A ±J spin glass on the trellis lattice, repeating every 18 sites

The infinite trellis lattice has sites (0,0), (0,1), repeated with periods (2,0) and (1,2), with metric R² = x² + 3y². Spins σ = ±1 have H = −Σ J σσ′, with bonds on the pairs at R² = 3 and those at 4. The couplings have periods (6,0) and (3,6). A cell's sites are a (0,0), b (2,0), c (4,0), d (0,1), e (2,1), f (4,1), g (1,2), h (3,2), i (5,2), j (1,3), k (3,3), l (5,3), m (2,4), n (4,4), o (6,4), p (2,5), q (4,5), r (6,5). Two letters name a bond, which may cross into the next cell. Unless listed, J = 1.

Sample 1: J = −1 on be, bq, cf, di, gj, il, ln, no, pq.
Sample 2: J = −1 on ad, bq, cr, de, fh, gi, jl, jm, jo, km, kn, mp, nq, or.
Sample 3: J = −1 on br, dg, ef, km, ln, mn, no.
Sample 4: J = −1 on be, df, di, ef, fi, gj, hi, hk, il, jm, kl, mp, or, pq, qr.

Bound each sample's ground-state energy per cell, E₀, over all configurations of the infinite lattice.

Per cell, E = −S + 2W, where S is the sum of the strengths |J|, and W is that sum over the broken (positive) terms. A loop with a negative product of J is frustrated: it must break a bond. If such loops are weighted so that those through each term add to at most its strength, their total weight is at most W. Those tried here repeat no letter, and loops must close in the infinite lattice.

Sample 1 has S = 45. Its shortest candidates have 3 terms (abq, apq, bqr, dfi, dgi, kln), and the best weights give W ≥ 4. Breaking ap, bq, di, kl in every cell would pay for these, but gives abed no break. Allowing up to 4, 5, 6, 7 terms (18, 34, 68, 142 candidates) gives 13/2, 13/2, 13/2, 7.
The certificate puts weight 1 on dgi, kln, acfd, ghkj; 1/2 on apq, abq, bqr, mnqp, norq, abronmp. So E₀ ≥ −45 + 2·7 = −31.
Setting σ = +1 only on d, e, f, g, h, i, n, q breaks ad, aq, di, hk, kn, mn, qr, so W = 7 and E₀ = −31. The shortest loops proved 57% of W. A ground state can break terms with spare strength only at zero density, and here these are bc, be, cp, cr, de, ef, eg, eh, fh, fi, hi, il, jl, jm, jo, km, lo, mo, pr.

Sample 2 has S = 45. Its shortest candidates have 3 terms (abq, bcr, bqr, cpr, deg, dgi, efh, fhi, kln), and the best weights give W ≥ 5. Breaking bq, cr, dg, fh, kl in every cell would pay for these, but gives acfd no break. Allowing up to 4, 5 terms (18, 36 candidates) gives 6, 7.
The certificate puts weight 1 on abq, cpr, deg, efh, acfd, hilnk, klonm. So E₀ ≥ −45 + 2·7 = −31.
Setting σ = −1 only on d, f, i, l, m, n, o breaks bq, cf, cr, dg, ef, hi, kl, so W = 7 and E₀ = −31. The shortest loops proved 71% of W. Strength is spare on ap, bc, be, br, di, fi, gh, gi, gj, jk, jl, jm, jo, mo, mp, nq, or, pq, qr.

Sample 3 has S = 45. Its shortest candidates have 3 terms (bcr, bqr, deg, dgi, efh, jkm, kln), and the best weights give W ≥ 5. Breaking br, dg, ef, jk, kl in every cell would pay for these, but gives mnqp no break. Allowing up to 4 terms (20 candidates) gives 6.
The certificate puts weight 1 on bcr, dgi, efh, jkm, kln, norq. So E₀ ≥ −45 + 2·6 = −33.
Setting σ = +1 only on n breaks br, dg, ef, km, kn, nq, so W = 6 and E₀ = −33. The shortest loops proved 83% of W.

Sample 4 has S = 45. Its shortest candidates have 3 terms (apq, bqr, dfi, dgi, efh, jkm, jmo, kln), and the best weights give W ≥ 6. Breaking ap, bq, di, ef, jm, kl in every cell would pay for these, but gives abed no break. Allowing up to 4, 5 terms (22, 42 candidates) gives 7, 8.
The certificate puts weight 1 on apq, bqr, dgi, efh, jmo, acfd, hilnk, klonm. So E₀ ≥ −45 + 2·8 = −29.
Setting σ = −1 only on d, e, g, h, i, p, r, and reversing all spins with each step of (3,6), breaks ad, aq, bq, di, fh, hi, jm, kl, so W = 8 and E₀ = −29. The shortest loops proved 75% of W. Strength is spare on ab, bc, be, cp, cr, de, eg, fi, gh, gj, jk, jl, mp, nq, or, pr.

All this took 0.4 s, with the cell's loops already listed.